A massless particle in a harmonic trap with a Gaussian dimple in two dimensions: local-energy bounds for a nonlocal operator

In the continuum in two dimensions (ħ = c = 1), H = |p| + V(r), where |p| = √(−∇²) and V = r²/2 − e^(−8r²). Bound the lowest level E for m = 0, |m| = 1 and |m| = 3. Gaps are relative to the kinetic energy.

Bounds are rounded outwards (lower ones down, upper ones up). Gaps come from the printed numbers.

Dividing out r^|m| turns each sector into the radial problem in D = 2 + 2|m| dimensions. The kernel of |p| is negative off the diagonal, so Barta's inequality survives: E ≥ inf L, with L = V + (|p|ψ)/ψ, for any positive ψ. Take ψ = z^h Q(z), with z = a²/(a² + r²), h = (D + 1)/2 and a polynomial Q. Since z^h is the Poisson kernel, |p| acts on it by a derivative in a, and further derivatives give |p|z^(h+j) = z^h Tⱼ(z)/a, with T₀ = 2hz − 1 and Tⱼ₊₁ = Tⱼ + [Tⱼ/2 − (1 − z)(hTⱼ + zTⱼ′)]/(h + j). For each number of terms, a is chosen anew and linear programs choose Q, which is rounded to integers, and interval arithmetic proves each infimum. The tables show L at a few radii, the Ritz upper bound from the same functions, and the gap between the two bounds.

For m = 0, D = 2, and the recursion starts with T₀ = −1 + 3z, T₁ = −1/3 − 2z + 5z², T₂ = −1/5 − 3z/5 − 3z² + 7z³ and T₃ = −1/7 − 12z/35 − 6z²/7 − 4z³ + 9z⁴.
- a = 1 and Q = 1 give L = V + (−1 + 3z) ≥ 0.94, tightest at r ≈ 1.2. This ψ has ⟨|p|⟩ = 1 and ⟨V⟩ ≈ 0.31410.
- a = 0.8 and Q = 8 − 10z + 5z² give L = V + (−85 + 615z − 975z² + 525z³)/(12Q) ≥ 1.136, tightest at r ≈ 0.33 and 1.1.
- a = 1 and Q = 7 + 11z − 27z² + 16z³ give L = V + (−793 + 1020z + 12840z² − 26565z³ + 15120z⁴)/(105Q) ≥ 1.167, tightest at r ≈ 0.47 and 1.2.
- a = 1 and Q = 1 + 20911z − 56659z² + 70729z³ − 44346z⁴ + 11871z⁵ give L ≥ 1.208, tightest at r ≈ 0.65 and 1.3.
- With two terms the search removed under 15% of the error, so no bound is listed.
terms | L(0.12) | L(0.4) | L(0.8) | L(1.5) | L(4) | lower | upper | gap | lower bound's time
1 | 1.07 | 1.39 | 1.14 | 1.05 | 7.18 | 0.94 | 1.315 | 36% | 8 ms
3 | 1.198 | 1.151 | 1.184 | 1.250 | 7.314 | 1.136 | 1.2860 | 15% | 0.3 s
4 | 1.205 | 1.173 | 1.189 | 1.238 | 7.126 | 1.167 | 1.2293 | 6.0% | 0.3 s
6 | 1.210 | 1.210 | 1.211 | 1.224 | 5.513 | 1.208 | 1.2281 | 2.0% | 0.4 s
With up to eight terms Ritz reaches 1.2271, which leaves a gap of 1.9% of the kinetic energy, itself about 1.03.

For |m| = 1, D = 4, and the recursion starts with T₀ = −1 + 5z, T₁ = −1/5 − 2z + 7z², T₂ = −3/35 − 3z/7 − 3z² + 9z³ and T₃ = −1/21 − 4z/21 − 2z²/3 − 4z³ + 11z⁴.
- a = 1.2 and Q = 1 give L = V + (−5 + 25z)/6 ≥ 1.91, tightest at r ≈ 1.4. This ψ has ⟨|p|⟩ = 5/3 and ⟨V⟩ ≈ 0.67377.
- a = 1.5 and Q = 1 + 2z give L = V + (−14 + 10z + 140z²)/(15Q) ≥ 1.98, tightest at r ≈ 1.4.
- a = 1 and Q = 10 − 17z + 9z² give L = V + (−258 + 2805z − 5110z² + 2835z³)/(35Q) ≥ 2.14, tightest at r ≈ 1.4.
- a = 1.2 and Q = 4 + 19z − 42z² + 23z³ give L = V + (−556 − 460z + 25585z² − 49350z³ + 26565z⁴)/(126Q) ≥ 2.173, tightest at r ≈ 1.5.
- a = 1.5 and Q = 1 + 538z + 30114z² − 63220z³ + 43241z⁴ − 7901z⁵ give L ≥ 2.218, tightest at r ≈ 0, 0.81 and 1.7.
terms | L(0.2) | L(0.6) | L(1.2) | L(2.5) | L(6) | lower | upper | gap | lower bound's time
1 | 2.51 | 2.62 | 1.97 | 3.07 | 17.33 | 1.91 | 2.341 | 28% | 10 ms
2 | 2.24 | 2.54 | 2.05 | 3.06 | 17.23 | 1.98 | 2.305 | 21% | 0.2 s
3 | 2.69 | 2.16 | 2.16 | 3.27 | 17.44 | 2.14 | 2.317 | 11% | 0.3 s
4 | 2.477 | 2.186 | 2.208 | 3.079 | 17.08 | 2.173 | 2.2579 | 5.5% | 0.3 s
6 | 2.313 | 2.269 | 2.249 | 2.609 | 11.114 | 2.218 | 2.2551 | 2.4% | 0.5 s
With up to eight terms Ritz reaches 2.2550, which leaves a gap of 2.4% of the kinetic energy, itself about 1.55.

For |m| = 3, D = 8, and the recursion starts with T₀ = −1 + 9z, T₁ = −1/9 − 2z + 11z², T₂ = −1/33 − 3z/11 − 3z² + 13z³ and T₃ = −5/429 − 12z/143 − 6z²/13 − 4z³ + 15z⁴.
- a = 1.5 and Q = 1 give L = V + (−2 + 18z)/3 ≥ 3.4, tightest at r ≈ 1.7. This ψ has ⟨|p|⟩ = 8/3 and ⟨V⟩ ≈ 1.1215.
- a = 1.5 and Q = 7 − 4z give L = V + (−118 + 1278z − 792z²)/(27Q) ≥ 3.48, tightest at r ≈ 1.7.
- a = 1.2 and Q = 22 − 51z + 33z² give L = V + (−260 + 4365z − 9900z² + 6435z³)/(18Q) ≥ 3.57, tightest at r ≈ 1.7.
- a = 1.5 and Q = 1 + 19274z − 39793z² + 22377z³ give L = V + (−3082394 − 76098132z + 826421706z² − 1561946958z³ + 863975970z⁴)/(3861Q) ≥ 3.627, tightest at r ≈ 0.95 and 1.7.
- a = 2 and Q = 24 − 254z + 922z² − 1143z³ + 493z⁴ − 15z⁵ give L ≥ 3.6845, tightest at r ≈ 1.2 and 1.9.
terms | L(0.3) | L(0.8) | L(2) | L(4) | L(8) | lower | upper | gap | lower bound's time
1 | 4.66 | 4.32 | 3.49 | 8.07 | 31.54 | 3.4 | 3.789 | 16% | 8 ms
2 | 4.00 | 4.10 | 3.59 | 8.16 | 31.59 | 3.48 | 3.773 | 12% | 0.1 s
3 | 7.18 | 3.68 | 3.65 | 8.11 | 31.55 | 3.57 | 3.742 | 7.0% | 0.2 s
4 | 5.540 | 3.703 | 3.674 | 7.625 | 29.98 | 3.627 | 3.6992 | 2.9% | 0.2 s
6 | 3.961 | 3.7691 | 3.6855 | 6.306 | 32.20 | 3.6845 | 3.6964 | 0.48% | 0.4 s
With up to eight terms Ritz reaches 3.6963, which leaves a gap of 0.48% of the kinetic energy, itself about 2.47.

The step from m = 0 to |m| = 1 is between 0.990 and 1.047.